The order of the levels of an ion with a frozen exponential core

In the continuum in three dimensions, H = −½∇² + V(r) in atomic units, with V(r) = −2/r − 2(1/r + 6)e^(−12r). A level's label starts with its number of radial nodes plus ℓ + 1. In what order do the lowest levels come, and how short a proof does each step have?

Bounds are rounded outwards (lower ones down, upper ones up), and each staircase's heights away from the curve that it bounds, sometimes with an extra margin. Gaps between levels come from the printed numbers.

At a fixed energy ε, w = √r times the radial function obeys w″ = Qw in the variable ln r, with Q = (ℓ + ½)² + 2r²(V − ε). By Sturm's theorem its zeros count the sector's levels below ε, and raising Q can only remove zeros. So a staircase above Q can prove that one level is below ε, and a staircase below Q that the next is above. The table lists consecutive levels from a validated integration, with the running number of states, not counting spin. It then gives the gap to the next level, between the middles of their intervals and relative to the lower one's binding energy, a separating ε, and the fewest steps found for the two staircases, with at most 60 each and round radii.

level | E between | states | gap | ε | steps
1s | −2.674 and −2.673 | 1 | 79% | −1.2 | 5 + 4
2s | −0.5694 and −0.5693 | 2 | 12% | −0.52 | 38 + 32
2p | −0.5012 and −0.5011 | 5 | 52% | −0.4 | 8 + 6
3s | −0.2419 and −0.2418 | 6 | 7.9% | – | none found
3p | −0.222633 and −0.222632 | 9 | 0.18% | – | none found
3d | −0.222224 and −0.222223 | 14 | 40% | −0.18 | 6 + 11
4s | −0.13314 and −0.13313 | 15 | 6.0% | – | none found
4p | −0.125182 and −0.125181 | 18 | 0.14% | – | none found
4d | −0.125001 and −0.125000 | 23 | – | – | –

Three of these pairs of staircases are written out below. On a step of height ±k², let a be k times its length in ln r. Then y = w′/w becomes k(y + k tanh a)/(k + y tanh a) for +k², and k(y − k tan a)/(k + y tan a) for −k². A finite first step starts w at y = k, and the last step adds a zero if it's entered with y < −k. A wall is an infinitely high step, which starts w at zero or ends the count. Each row gives the radius where a step ends, its height (proved in interval arithmetic), a, the new y and the zeros so far. The proof itself uses unrounded a and y.

For 1s < −1.2, Q = 0.25 − 4r + 2.4r² + (−4r − 24r²)e^(−12r), and a staircase above Q must give at least one zero:
r | height | a | y | zeros
0.098 | 0.26 | – | 0.5099 | 0
0.275 | −0.31 | 0.5745 | 0.09385 | 0
1.35 | −0.77 | 1.396 | −3.038 | 0
2.65 | 6.51 | 1.721 | 5.518 | 1
∞ | wall | – | – | 1

For 2s > −1.2, Q = 0.25 − 4r + 2.4r² + (−4r − 24r²)e^(−12r), and a staircase below Q must give at most one zero:
r | height | a | y | zeros
0.0285 | 0.04 | – | 0.2000 | 0
0.135 | −0.44 | 1.032 | −0.6043 | 0
2.1 | −1.42 | 3.270 | −0.8119 | 1
∞ | 2.43 | – | k ≈ 1.559 | 1

For 2p < −0.4, Q = 2.25 − 4r + 0.8r² + (−4r − 24r²)e^(−12r), and a staircase above Q must give at least one zero:
r | height | a | y | zeros
0.52 | 2.26 | – | 1.503 | 0
0.87 | 0.37 | 0.3131 | 0.9648 | 0
1.2 | −0.62 | 0.2532 | 0.5778 | 0
1.6 | −1.39 | 0.3392 | 0.1380 | 0
3.4 | −2.1 | 1.092 | −2.244 | 0
4.6 | 0.78 | 0.2670 | −5.968 | 0
7.7 | 18.89 | 2.239 | 5.023 | 1
∞ | wall | – | – | 1

For 3s > −0.4, Q = 0.25 − 4r + 0.8r² + (−4r − 24r²)e^(−12r), and a staircase below Q must give at most two zeros:
r | height | a | y | zeros
0.0255 | 0.06 | – | 0.2449 | 0
0.089 | −0.29 | 0.6731 | −0.1353 | 0
0.255 | −0.84 | 0.9647 | −1.853 | 0
1.05 | −3.07 | 2.480 | −0.2674 | 1
5.7 | −4.76 | 3.691 | −1.733 | 2
∞ | 3.44 | – | k ≈ 1.855 | 2

For 3d < −0.18, Q = 6.25 − 4r + 0.36r² + (−4r − 24r²)e^(−12r), and a staircase above Q must give at least one zero:
r | height | a | y | zeros
2.15 | 6.26 | – | 2.502 | 0
3.6 | −0.68 | 0.4251 | 0.8969 | 0
7.5 | −3.48 | 1.369 | −2.455 | 0
9.6 | 1.03 | 0.2505 | −5.430 | 0
14 | 20.82 | 1.722 | 9.887 | 1
∞ | wall | – | – | 1

For 4s > −0.18, Q = 0.25 − 4r + 0.36r² + (−4r − 24r²)e^(−12r), and a staircase below Q must give at most three zeros:
r | height | a | y | zeros
0.0195 | 0.1 | – | 0.3162 | 0
0.05 | −0.1 | 0.2978 | 0.1677 | 0
0.11 | −0.4 | 0.4987 | −0.1544 | 0
0.2 | −0.7 | 0.5002 | −0.6803 | 0
0.35 | −1.2 | 0.6130 | −2.576 | 0
1.15 | −3.9 | 2.349 | −0.2470 | 1
1.75 | −5.7 | 1.002 | −4.755 | 1
9 | −10.9 | 5.407 | −0.2890 | 3
11 | −6.6 | 0.5155 | −1.864 | 3
13.5 | −0.2 | 0.09159 | −3.086 | 3
∞ | 11.8 | – | k ≈ 3.435 | 3